Is there a gap in a qutrit chain with the moves 02 ↔ 11, 10 ↔ 12 and 20 ↔ 22?

Each site of an infinite chain has the states |0⟩, |1⟩, |2⟩, and H = Σhᵢ, where hᵢ acts on 2 consecutive sites as P₁ + P₂ + P₃ + P₄, with orthogonal projectors on
P₁: 3|02⟩ − 2|11⟩
P₂: |10⟩ − |12⟩
P₃: |20⟩ − |22⟩
P₄: the span of |01⟩, |21⟩
Bound Δ, the infimum of the positive spectrum over all finite defects and domain walls between zero-energy states.

All bounds are rounded outwards (lower ones down, upper ones up). The percentage width comes from the printed bounds, as does the percentage after “at least”, which is rounded down.

Up to period 3, the repeating pattern on which no term acts is 0.

Upper bounds. H maps a finite defect in such patterns only to other shapes and positions of it, and any positive level among these is at least Δ. A search of hundreds of defects for low levels gave this example:
- …000 112222 000… reaches more than 1000 shapes. Keeping 3, 10, 40, 200, 1000 of them, always adding the narrowest neighbour (widths up to 6, 6, 6, 7, 8), and minimizing ⟨H²⟩/⟨H⟩, which ignores zero modes, gives Δ ≤ 2.79, 0.658, 0.556, 0.5520, 0.5519.

On 3 sites, h₁+h₂ splits the strings on which it acts into connected classes:
001: 1
002 011: [[9,−6], [−6,17]]/13, characteristic polynomial 13x² − 26x + 9, eigenvalues (13 − 2√13)/13, (13 + 2√13)/13
010 012 (and 3 more with this spectrum): [[3,−1], [−1,3]]/2, eigenvalues 1, 2
020 022 110 112: [[31,−13,−12,0], [−13,31,0,−12], [−12,0,21,−13], [0,−12,−13,21]]/26, eigenvalues 0, 1 (×2), 2
021 100 102 111 120 122: [[44,0,0,−12,0,0], [0,13,0,0,−13,0], [0,0,31,−12,0,−13], [−12,0,−12,16,0,0], [0,−13,0,0,26,−13], [0,0,−13,0,−13,26]]/26, characteristic polynomial 1352x⁶ − 8112x⁵ + 18072x⁴ − 18208x³ + 8005x² − 1226x + 36, eigenvalues 0.0380, 0.226, 0.671, 1.33, …
200 202 211 220 222: [[13,0,0,−13,0], [0,31,−12,0,−13], [0,−12,34,0,0], [−13,0,0,26,−13], [0,−13,0,−13,26]]/26, characteristic polynomial (x − 1)(104x⁴ − 416x³ + 504x² − 176x + 9), eigenvalues 0.0614, 0.478, 1, 1.52, …

Lower bounds. Let εₘ be the least nonzero level of m consecutive terms with open ends. Terms more than 1 apart commute, so their products are ≥ 0, and ‖h‖ ≤ 1. Squaring the block and adding its translates, as Knabe did, then gives Δ ≥ (mεₘ − 1)/(m − 1), which no length below makes positive. More flexibly, a semidefinite program makes Σᵢⱼhᵢhⱼ/(m − |i − j|) − γΣhᵢ/m + Y⊗1 − 1⊗Y ≥ 0 on the block, where Y acts on the excited states of m − 1 terms, within each class of strings that they connect. Over all translates Y cancels and only distant products are missing, so H² ≥ γH and Δ ≥ γ.
m | largest matrix | εₘ ≥ | in the class of | unknowns in Y | γ | seconds
2 | 6 | 0.0380 | 021 | 5 | fails (≈ −0.80) | 0.03
3 | 14 | 0.0511 | 0200 | 58 | 0.205 | 0.1
4 | 42 | 0.0861 | 02000 | 407 | 0.507 | 0.3
5 | 106 | 0.0979 | 020010 | 3002 | 0.5424 | 9
6 | 318 | 0.0987 | 0200001 | – | not run | 0.3

What mattered at m = 4. Each version of that inequality is limited by a worst block state (uncertified), whose products at distance 0, 1, … add up to about the best γ, in units of its energy. With Y = 0 it has 2, 32, 51, 15% of its energy on successive terms, whereas Y forces equal shares.
version | % of its energy in the leading parts of h | products by distance | γ
Y = 0 | P₃: 49, P₁: 26, P₂: 14, P₄: 11 | 1.000, −1.282, 0.107, 0.0001 | none
no products beyond distance 1 | P₄: 41, P₁: 38, P₂: 11, P₃: 10 | 1.000, −0.673 | 0.326
full | P₄: 44, P₁: 41, P₃: 14, P₂: 1 | 1.000, −0.617, 0.084, 0.041 | 0.507

So 0.5424 ≤ Δ ≤ 0.5519, a width of 1.7% of the upper bound. The level ε₆ ≤ 0.0988, with 23, 44, 22, 9, 2, <1% of its energy on successive terms, lies at least 81% below Δ: the ends put it inside the bulk gap.